Energy bounds for the spin-½ Heisenberg chain with bonds from the substitution A → ABAB, B → AA

An infinite chain has spins Sₙ of length ½ (ħ = 1). A bond of type A adds 0.5 Sₙ·Sₙ₊₁ to H, and one of type B adds Sₙ·Sₙ₊₁. The letters are those of the infinite word that A → ABAB, B → AA generates. Bound the ground-state energy per site, e.

Bounds are rounded outwards (lower ones down, upper ones up). Gaps come from the printed bounds.

The word begins ABABAAABABAAABABABABABAB. The letter counts transform by [[2, 2], [2, 0]], with leading eigenvalue 1 + √5, so A and B have frequencies (−1 + √5)/2 and (3 − √5)/2. Counting longer words in the substituted ones gives theirs likewise. Share each term equally among the windows of three spins that hold it. H is the sum of the windows' operators, so e is at least the mean of their lowest levels.

bonds | frequency | operator | lowest level
AA | −2 + √5 | 0.25 S₁·S₂ + 0.25 S₂·S₃ | −0.25
AB | (3 − √5)/2 | 0.25 S₁·S₂ + 0.5 S₂·S₃ | −(3 + 2√3)/16 ≈ −0.4040
BA | (3 − √5)/2 | 0.5 S₁·S₂ + 0.25 S₂·S₃ | −(3 + 2√3)/16 ≈ −0.4040

So e ≥ −0.3677.

On four spins equal shares give −0.3848. Shares may depend on the word, if they still add up along the chain. These optimized and rounded ones do better:

bonds | frequency | operator | lowest level
AAA | (−2 + √5)/2 | 0.1 S₁·S₂ + 0.3 S₂·S₃ + 0.1 S₃·S₄ | −(5 + 2√7)/40 ≈ −0.2573
AAB | (−2 + √5)/2 | 0.1 S₁·S₂ + 0.4 S₂·S₃ + 0.5 S₃·S₄ | −(5 + 2√7)/20 ≈ −0.5146
ABA | (3 − √5)/2 | 0 | 0
BAA | (−2 + √5)/2 | 0.5 S₁·S₂ + 0.4 S₂·S₃ + 0.1 S₃·S₄ | −(5 + 2√7)/20 ≈ −0.5146
BAB | (5 − 2√5)/2 | 0.5 S₁·S₂ + 0.5 S₂·S₃ + 0.5 S₃·S₄ | −(3 + 2√3)/8 ≈ −0.8080

So e ≥ −0.3652.

On five spins equal shares give −0.3586. These optimized and rounded ones do better:

bonds | frequency | operator | lowest level
AAAB | (−2 + √5)/2 | 0.05 S₁·S₂ + 0.15 S₂·S₃ + 0.1 S₃·S₄ + 0.05 S₄·S₅ | −0.1678
AABA | (−2 + √5)/2 | 0.1 S₁·S₂ + 0.25 S₂·S₃ + 0.45 S₃·S₄ + 0.1 S₄·S₅ | −0.4465
ABAA | (−2 + √5)/2 | 0.1 S₁·S₂ + 0.45 S₂·S₃ + 0.25 S₃·S₄ + 0.1 S₄·S₅ | −0.4465
ABAB | (5 − 2√5)/2 | 0.1 S₁·S₂ + 0.4 S₂·S₃ + 0.15 S₃·S₄ + 0.1 S₄·S₅ | −(11 + 2√103)/80 ≈ −0.3912
BAAA | (−2 + √5)/2 | 0.05 S₁·S₂ + 0.1 S₂·S₃ + 0.15 S₃·S₄ + 0.05 S₄·S₅ | −0.1678
BABA | (5 − 2√5)/2 | 0.1 S₁·S₂ + 0.15 S₂·S₃ + 0.4 S₃·S₄ + 0.1 S₄·S₅ | −(11 + 2√103)/80 ≈ −0.3912

So e ≥ −0.3516.

From above, cut the chain into blocks in symmetrized ground states, so that cut bonds average to zero. For example, open blocks have ground energies −0.375 for A, −0.750 for B, −0.808 for AAA, −1.161 for AAB, −1.000 for ABA and −1.526 for BAB. Optimized cuts give e ≤ −0.330 for blocks of up to 2 spins, −0.3384 for 4, −0.3414 for 6, −0.3425 for 8, −0.3435 for 10, −0.3441 for 12 and −0.3445 for 14. With up to six, the main blocks are BAAAB (45% of the spins), BABAB (26%) and BABAA (18%). After 6 substitutions A and B become blocks of 1344 and 832 spins that tile the chain with the frequencies of A and B. On them, matrix-product states of bond dimension 16 have energies of at most −465.25 and −288.61, so the mean energy over the mean length gives e ≤ −0.3463.

In the optimized lower bounds below, each window may pass to the next any operator on their common spins, which can beat the shares printed above. A gap is the distance to −0.3463, as a fraction of |e| ≈ 0.3463.

spins | words | equal shares | gap | optimized | gap | time
3 | 3 | −0.3677 | 6.2% | −0.3677 | 6.2% | 0.1 s
4 | 5 | −0.3848 | 11% | −0.3652 | 5.5% | 0.2 s
5 | 6 | −0.3586 | 3.6% | −0.3510 | 1.4% | 0.3 s
6 | 7 | −0.364 | 5.1% | −0.3506 | 1.2% | 0.5 s
7 | 8 | −0.3548 | 2.5% | −0.3478 | 0.43% | 0.9 s
8 | 10 | −0.3560 | 2.8% | −0.3477 | 0.40% | 4 s

Hence −0.3477 ≤ e ≤ −0.3463. The lower bound comes from the optimized windows of eight spins in this table, by a separate certificate that is not printed.